Weighted clusters for the spin-1/2 Heisenberg model in a field on the plaquette square lattice, J = (0.6, 1), h = 2

Spins 1/2 sit on the infinite plaquette square lattice. Its 2D cell has four sites (A1 to A4), and A2(0,−1) is A2 shifted by (0,−1) cells. Each cell's eight bonds form two symmetry classes:
class 1, J₁ = 0.6: A1–A2, A1–A4, A2–A3, A3–A4 (making squares)
class 2, J₂ = 1: A1–A2(0,−1), A1–A4(−1,0), A2–A3(−1,0), A3–A4(0,1) (making squares)
H = Σ J Sᵢ·Sⱼ − h Σ Sᶻᵢ counts each bond once, with h = 2 and ħ = 1. Bound the ground-state energy per site, e.

Bounds are rounded outwards (lower ones down, upper ones up), and a tiny safety margin can shift even round values. Gaps and percentages come from the printed numbers.

Let c₁, c₂ be the means of ⟨S·S⟩ over each class and m that of ⟨Sᶻ⟩ over the sites. Then e = 0.6 c₁ + c₂ − 2m. Let each bond take the field 0.625 |J| from each end. One bond splits by its total Sᶻ, with levels −0.45, 0.15, −0.225, 0.525 in class 1; −0.75, 0.25, −0.375, 0.875 in class 2. Term by term, e ≥ −0.45 − 0.75 = −1.2000.

Any state bounds e from above. These repeat a unit along the given cell vectors, perhaps with commuting or disjoint gates on top, so that interval arithmetic can evaluate them on the infinite lattice.
optimized unit | repeated by | e ≤
four unentangled spins | (1,0) (0,1) | −0.7125 + 10⁻⁶
four spins with 8 commuting gates exp(−iθSᶻSᶻ), one a bond, in local axes | (1,0) (0,1) | −0.7576
one 16-site cluster | (2,0) (1,−2) | −0.7632
one 16-site cluster joined by three 4-site gates | (2,0) (1,−2) | −0.7709

For Anderson's cluster bound, spread one cell's total couplings, 2.4 for c₁, 4 for c₂ and −8 for m, over the matching terms in a cluster, to make an operator W. Averaged over its symmetry copies, ⟨W⟩ = 4e in the ground state, so e ≥ λ/4 for its lowest eigenvalue λ. The weights can be tuned, and other terms added with weights that cancel over equivalent places, since neither changes that average. These are six of 50 clusters tried with tuned weights, each the best trade-off of bound and simplicity in its size range, except V, picked as a weaker contrast:
I, A1 with its four neighbours and one further site: A1, A2(0,−1), A4(−1,0), A3(−1,−1), A2, A4
II, a class-2 bond with its six neighbours: A1, A2(0,−1), A4(−1,0), A3(−1,−1), A4, A3(0,−1), A2, A1(0,−1)
III, A1 with its four neighbours and five further sites: A1, A2(0,−1), A4(−1,0), A3(−1,−1), A2, A4, A3(−1,0), A3(0,−1), A1(−1,0), A1(0,−1)
IV, a class-2 square with its eight neighbours: A1, A2(0,−1), A3(−1,−1), A4(−1,0), A2, A4, A1(−1,0), A1(0,−1), A3(−1,0), A3(0,−1), A2(−1,−1), A4(−1,−1)
V, a class-1 square with its eight neighbours: A1, A2, A3, A4, A1(1,0), A1(0,1), A2(1,0), A2(0,−1), A3(−1,0), A3(0,−1), A4(−1,0), A4(0,1)
VI, A1 with its four neighbours and nine further sites: A1, A2(0,−1), A4(−1,0), A3(−1,−1), A2, A4, A3, A3(−1,0), A3(0,−1), A1(−1,0), A1(0,−1), A2(−1,−1), A4(−1,−1), A1(−1,−1)

The table has certified lower bounds on e, with the number of free weights in brackets. The gap is from a row's best bound to the best trial state's energy, relative to that energy's magnitude, 0.7709.
cluster | sites | bonds by class | equal weights | tuned weights | added pair terms | added three-site terms | gap | seconds
I | 6 | 2+4 | −0.9801 | −0.8291 (4) | −0.8217 (8) | −0.8213 (15) | 6.5% | 0.2
II | 8 | 4+5 | −0.9379 | −0.8132 (7) | −0.8058 (21) | −0.8055 (60) | 4.5% | 1
III | 10 | 6+6 | −0.9204 | −0.8021 (9) | −0.7968 (37) | −0.7953 (174) | 3.2% | 17
IV | 12 | 8+8 | −0.8467 | −0.7966 (2) | −0.7952 (4) | −0.7950 (8) | 3.1% | 2
V | 12 | 8+8 | −0.8711 | −0.8052 (2) | −0.8040 (4) | −0.8036 (8) | 4.2% | 3
VI | 14 | 12+8 | −0.8650 | −0.7946 (7) | −0.7880 (35) | not run | 2.2% | 12
On VI, tuned weights close 75% of the gap from −0.8650 and added pair terms 7.0%. The 10 sites of III beat the 12 of V by 0.0083.

Number the sites of IV from 1 to 12. Each row's terms share its weight evenly.
for | terms | equal weight | mean in a ground state of that W | tuned weight
c₁ | 1–5, 1–6, 2–8, 2–10, 3–11, 3–12, 4–7, 4–9 | 2.4 | −0.107 | 2.4
c₂ | 1–2, 1–4, 2–3, 3–4 | 2 | −0.380 | 3.71
c₂ | 5–9, 6–10, 7–11, 8–12 | 2 | 0.148 | 0.29
m | 1, 2, 3, 4 | −8/3 | 0.105 | −6.56
m | 5, 6, 7, 8, 9, 10, 11, 12 | −16/3 | 0.448 | −1.44
Equal weights let m be 0.105 on site 1 but 0.448 on the equivalent site 5. Tuning gives these two terms the weights −1.6 and −0.18, and both means become 0.250 in a mixture of the tuned W's lowest states. For total Sᶻ = 1, 2, 3, 4, 5, W's lowest levels are −3.1313, −3.1851, −3.1864, −3.1338, −2.9963, and no other sector goes below the least of them. With these rounded weights, interval Cholesky factorization proves W ≥ −3.1864, so e ≥ −0.7966.

That optimum still tells apart operators that the lattice makes equivalent. Added terms equalize the set below, the best of up to four tried, using one of the two further free weights.
added terms | mean beforehand | weight
Sᶻ₁Sᶻ₂, Sᶻ₁Sᶻ₄, Sᶻ₂Sᶻ₃, Sᶻ₃Sᶻ₄ | 0.016 | −1.4
Sᶻ₅Sᶻ₉, Sᶻ₇Sᶻ₁₁, Sᶻ₈Sᶻ₁₂, Sᶻ₆Sᶻ₁₀ | 0.022 | 1.4
The five earlier weights are now 2.4, 4.3, −0.3, −6.3, −1.7. With this rounding, W ≥ −3.1805, so e ≥ −0.7952, a gain of 0.0014.

The best lower bound is the table's entry for VI with added pair terms, whose certificate isn't printed. So −0.7880 ≤ e ≤ −0.7709, which is 0.0584 to 0.0755 below the unentangled state's −0.7125. Diagonalizing 16 sites with periods (2,0) (0,2) gives an uncertified −0.7860.
uncertified mean | optimum of cluster VI | best trial state | difference × coefficient in e
c₁ | −0.1564 | −0.1341 | 0.0134
c₂ | −0.2072 | −0.1930 | 0.0142
m | 0.2435 | 0.2488 | −0.0106
The last column adds up to 0.0170, which differs from cluster VI's gap of 0.0171 owing to rounding.

Retuning cluster IV, without added terms, at other values of h gives these bounds, beside its uncertified means:
h | e ≥ | c₁ | c₂ | m
0.5 | −0.5977 | −0.28 | −0.41 | 0.03
1 | −0.6304 | −0.28 | −0.37 | 0.09
1.5 | −0.6956 | −0.24 | −0.30 | 0.17
2.5 | −0.9350 | −0.06 | −0.07 | 0.33
3 | −1.1167 | 0.08 | 0.08 | 0.42
4 | −1.6001 | 0.25 | 0.25 | 0.50
Used as a trial state at another h, the original ground state has energy e + (−m)(h − 2), which can't be below that row's bound. Since e ≤ −0.7709, h = 2.5 gives m ≤ (−0.9350 + 0.7709)/(−0.5) ≤ 0.329 and h = 1.5 gives m ≥ (−0.6956 + 0.7709)/0.5 ≥ 0.150.